Grand potential of free fermions on a two-dimensional net with coordination 6 and 7 at T = 1

The infinite net has sites A, B and C in each cell (r₁,r₂). The bonds are A–A(0,1), A–B, A–B(−1,0), A–B(0,−1), A–C, A–C(1,−1), B–B(0,1), B–C, B–C(1,0), C–C(0,1) and their translates, where a bare letter means cell 0. Spinless fermions hop with the one-particle matrix h, whose elements are −1 on every bond, with site energies 2 measured from the chemical potential. With Boltzmann's constant 1, bound W = 1 − T ln 2 − Ω, where Ω is the grand potential per site.

Bounds are rounded outwards (lower ones down, upper ones up), and the gaps between them come from the printed numbers.

Over h's eigenvalues ε, Ω = ⟨ε⟩/2 − T⟨ln 2cosh(ε/2T)⟩. So W is the mean of g(x) = ln cosh((1/2)√x) over the spectrum of x = h². As a sum of T ln(1 + x/ν²) over Matsubara frequencies ν, g has derivatives of alternating sign. The largest absolute row sum of h is 9, so x ≤ 81.

Summing the squares in a row of hᵏ gives the diagonal of h²ᵏ.
At A and B, h²: 2² + 7×1² = 11; h⁴: 11² + 6×3² + 9×2² + 8×1² = 219; h⁶: 38² + 2×26² + 24² + 23² + 18² + 2×13² + 12² + 9² + 8² + 8×6² + 6×5² + 4² + 13×3² + 5×2² + 4×1² = 5447.
At C, h²: 2² + 6×1² = 10; h⁴: 10² + 2×4² + 6×3² + 6×2² + 8×1² = 218; h⁶: 38² + 2×29² + 2×24² + 2×18² + 2×12² + 2×9² + 2×8² + 6×6² + 4×5² + 2×4² + 10×3² + 4×2² + 4×1² = 5962.

For k = 0, 1, …, the moments mₖ = ⟨xᵏ⟩ begin 1, 32/3, 656/3, 16856/3, 485776/3, 14992952/3, 483690008/3, 16083277172/3. The means of (81 − x)xᵏ begin 211/3, 1936/3, 36280/3, 879560/3, 24354904/3, 730739104/3.

A Gauss, Radau or Lobatto rule replaces the spectrum by a few weighted nodes with the same moments up to order K, fixing none, one or both ends of x's range as nodes. The others are the roots of a polynomial that is orthogonal under the weight which vanishes at those ends. The rule integrates a Hermite interpolant of g, whose remainder has one sign, so rules with a node at 0 give lower bounds and the others upper bounds.
K = 1: Lobatto gives (211/243) g(0) + (32/243) g(81), so W ≥ 0.501.
   Gauss gives g(32/3), so W ≤ 0.978.
K = 2: Radau gives (59/123) g(0) + (64/123) g(41/2), so W ≥ 0.822.
   Radau gives 0.9792 g(1936/211) + 0.02076 g(81) ≈ 0.851 + 0.079, so W ≤ 0.930.
K = 3: Lobatto gives 0.4432 g(0) + 0.5531 g(4535/242) + 0.003723 g(81) ≈ 0 + 0.821 + 0.014, so W ≥ 0.835.
   Gauss, from the roots of 118x² − 3697x + 13632, gives 0.7193 g(4.269) + 0.2807 g(27.06) ≈ 0.3303 + 0.5371, so W ≤ 0.868.
K = 4: Radau, from the roots of 1704x² − 70114x + 539755, gives 0.30473 g(0) + 0.52386 g(10.253) + 0.17141 g(30.894) ≈ 0 + 0.4965 + 0.3582, so W ≥ 0.8547.
   Radau, from the roots of 488373x² − 14418635x + 48323720, gives 0.6893333 g(3.85478) + 0.3100355 g(25.6690) + 0.0006312118 g(81) ≈ 0.2895 + 0.5724 + 0.0024, so W ≤ 0.8643.
K = 5: Lobatto, from the roots of x² − 39.4233x + 284.462, gives 0.2890 g(0) + 0.51985 g(9.5093) + 0.191027 g(29.9140) + 0.0001094 g(81) ≈ 0 + 0.46448 + 0.39079 + 0.00042, so W ≥ 0.8556.
   Gauss, from the roots of 37957x³ − 1952264x² + 24256423x − 45107848, gives 0.5261 g(2.249) + 0.36122 g(15.855) + 0.1127 g(33.33) ≈ 0.1358 + 0.4755 + 0.2476, so W ≤ 0.8589.

Gaps are relative to the last row's midpoint, W ≈ 0.858, and some odd K are skipped.
K | W ≥ | W ≤ | gap/W
6 | 0.85762 | 0.85857 | 0.11%
7 | 0.85773 | 0.85807 | 0.040%
8 | 0.85792 | 0.85804 | 0.014%
10 | 0.857961 | 0.857975 | 0.0016%
12 | 0.8579647 | 0.8579664 | 0.00020%
13 | 0.85796491 | 0.85796547 | 6.5×10⁻⁵%
These rules and 20 exact moments took 0.1 s. The high-temperature series begins 4/3 − 41/36 + 2107/1080 − 516137/120960 ≈ −2.122, with growing terms from the second on. Over a range of T, K = 8 gives:
T | W ≥ | W ≤
4 | 0.317217 | 0.317218
2 | 0.564470 | 0.564471
1 | 0.85792 | 0.85804
1/2 | 1.0951 | 1.0989
1/4 | 1.237 | 1.255

Now reverse the hopping's sign on the bond B–C and its translates.
At A, h²: 2² + 7×1² = 11; h⁴: 11² + 4² + 6×3² + 8×2² + 8×1² = 231; h⁶: 42² + 4×24² + 23² + 21² + 14² + 2×11² + 5×8² + 7² + 5×6² + 2×5² + 12×3² + 2×2² + 8×1² = 6199.
At B, h²: 2² + 7×1² = 11; h⁴: 11² + 5² + 5×3² + 7×2² + 8×1² = 227; h⁶: 42² + 28² + 2×24² + 23² + 21² + 16² + 14² + 13² + 11² + 10² + 2×8² + 7² + 2×6² + 4×5² + 4² + 13×3² + 4×2² + 5×1² = 6015.
At C, h²: 2² + 6×1² = 10; h⁴: 10² + 5² + 3×4² + 3×3² + 5×2² + 10×1² = 230; h⁶: 42² + 28² + 2×27² + 2×24² + 16² + 2×14² + 13² + 11² + 10² + 5×8² + 5×6² + 2×5² + 4² + 11×3² + 2×2² + 5×1² = 6874.
The moments become 1, 32/3, 688/3, 19088/3, 201136, 20508352/3, …, first differing at m₂. With the same K for both models, it takes K = 5 to prove that this raises Ω, by W ≤ 0.8518 against the old bound, W ≥ 0.8556.